Anticommutation bounds for Ising bonds with mixed axes in a field on a 14-site fragment of the body-centred cubic lattice

With Pauli matrices X, Y, Z on 14 sites, H is the sum of
−XᵢXⱼ on i–j = 1–5, 1–9, 3–6, 3–10, 5–12, 5–13, 6–13, 6–14, 9–12, 9–13, 10–13, 10–14
−ZᵢZⱼ on i–j = 1–4, 1–8, 2–5, 2–6, 2–9, 2–10, 3–7, 3–11, 4–12, 7–14, 8–12, 11–14
−2Zᵢ on every site
Bound its lowest eigenvalue E₀.

Bounds, including those on the stars' eigenvalues, are rounded outwards (lower ones down, upper ones up). Percentages come from the printed bounds.

The 38 terms alone give E₀ ≥ −24×1 − 14×2 = −52. If strings P anticommute in pairs, (Σ cP)² = Σ c². Split H into such groups, and add up their minima:
  −X₁X₅ − Z₁Z₄ ≥ −√2
  −X₁X₉ − 2Z₁ ≥ −√5
  −X₃X₆ − 2Z₃ ≥ −√5
  −X₃X₁₀ − 2Z₁₀ ≥ −√5
  −X₅X₁₂ − 2Z₁₂ ≥ −√5
  −X₅X₁₃ − 2Z₅ ≥ −√5
  −X₆X₁₃ − 2Z₆ ≥ −√5
  −X₆X₁₄ − 2Z₁₄ ≥ −√5
  −X₉X₁₂ − 2Z₉ ≥ −√5
  −X₉X₁₃ − 2Z₁₃ ≥ −√5
  −X₁₀X₁₃ − Z₂Z₁₀ ≥ −√2
  −X₁₀X₁₄ − Z₇Z₁₄ ≥ −√2
  the 14 terms left, one by one, ≥ −19
So E₀ ≥ −3×√2 − 9×√5 − 9×1 − 5×2 ≥ −43.368.

Halving some terms between two groups does better:
  −0.5X₁X₅ − Z₁Z₄ ≥ −√1.25
  −0.5X₁X₅ − 2Z₁ ≥ −√4.25
  −0.5X₁X₉ − Z₁Z₈ ≥ −√1.25
  −0.5X₁X₉ − Z₂Z₉ ≥ −√1.25
  −X₃X₆ − 2Z₃ ≥ −√5
  −0.5X₃X₁₀ − Z₃Z₇ ≥ −√1.25
  −0.5X₃X₁₀ − Z₃Z₁₁ ≥ −√1.25
  −0.5X₅X₁₂ − Z₂Z₅ ≥ −√1.25
  −0.5X₅X₁₂ − Z₄Z₁₂ ≥ −√1.25
  −X₅X₁₃ − 2Z₅ ≥ −√5
  −0.5X₆X₁₃ − Z₂Z₆ ≥ −√1.25
  −0.5X₆X₁₃ − 2Z₁₃ ≥ −√4.25
  −0.5X₆X₁₄ − 2Z₆ ≥ −√4.25
  −0.5X₆X₁₄ − 2Z₁₄ ≥ −√4.25
  −0.5X₉X₁₂ − Z₈Z₁₂ ≥ −√1.25
  −0.5X₉X₁₂ − 2Z₁₂ ≥ −√4.25
  −X₉X₁₃ − 2Z₉ ≥ −√5
  −0.5X₁₀X₁₃ − Z₂Z₁₀ ≥ −√1.25
  −0.5X₁₀X₁₃ − 2Z₁₀ ≥ −√4.25
  −0.5X₁₀X₁₄ − Z₇Z₁₄ ≥ −√1.25
  −0.5X₁₀X₁₄ − Z₁₁Z₁₄ ≥ −√1.25
  the 5 terms left, one by one, ≥ −10
So E₀ ≥ −12×√1.25 − 6×√4.25 − 3×√5 − 5×2 ≥ −42.494.

Or split H into stars, each with the field on a site and half of each of its bonds. Their lowest eigenvalues are at least −3.163 for {1,3,12,14}, −4 for {2}, −3 for {4,7,8,11}, −2.916 for {5,6,9,10} and −2.829 for {13}, so E₀ ≥ −43.145.

From above, take a stabilizer state with Z₁ = Z₂ = Z₃ = Z₄ = Z₅ = Z₆ = Z₇ = Z₈ = Z₉ = Z₁₀ = Z₁₁ = Z₁₂ = Z₁₃ = Z₁₄ = +1. Then Z₁Z₄ = Z₁·Z₄ = +1, Z₁Z₈ = Z₁·Z₈ = +1, Z₂Z₅ = Z₂·Z₅ = +1, Z₂Z₆ = Z₂·Z₆ = +1, Z₂Z₉ = Z₂·Z₉ = +1, Z₂Z₁₀ = Z₂·Z₁₀ = +1, Z₃Z₇ = Z₃·Z₇ = +1, Z₃Z₁₁ = Z₃·Z₁₁ = +1, Z₄Z₁₂ = Z₄·Z₁₂ = +1, Z₇Z₁₄ = Z₇·Z₁₄ = +1, Z₈Z₁₂ = Z₈·Z₁₂ = +1 and Z₁₁Z₁₄ = Z₁₁·Z₁₄ = +1. The other 12 terms average 0, as each anticommutes with one of these (X₁X₅ with Z₁, X₁X₉ with Z₁, X₃X₆ with Z₃, X₃X₁₀ with Z₃, X₅X₁₂ with Z₅, X₅X₁₃ with Z₅, X₆X₁₃ with Z₆, X₆X₁₄ with Z₆, …). So E₀ ≤ −14×2 − 12×1 = −40.

A Lanczos vector on 16,384 states certifies E₀ ≤ −41.05491. Relative to that upper bound, the groups are 3.5% off, the stars 5.1% and the stabilizer state 2.6%. A moment bound minimizes ⟨H⟩ requiring only ⟨O†O⟩ ≥ 0, for O in the span of 1 and:
  the 42 single Paulis (40 moments after symmetry): E₀ ≥ −41.464, 1.0% off
  the 38 terms, knowing only which anticommute (Lovász): E₀ ≥ −42.311, 3.1% off
  the terms, with their true products (76 moments): E₀ ≥ −42.311, 3.1% off
  + all strings on a site or bond (255 moments, 0.4 s): E₀ ≥ −41.0554, 0.0012% off
  + products of touching terms (426 moments, 1 s): E₀ ≥ −41.0553, <0.001% off
  + products of any two terms (1729 moments, 160 s): E₀ ≥ −41.0550, <0.001% off

Uncertified means of each type of term:
term | Lovász | last relaxation | a ground state
XX | 0.371 | 0.190 | 0.190
ZZ | 0.928 | 0.966 | 0.966
Z | 0.954 | 0.971 | 0.971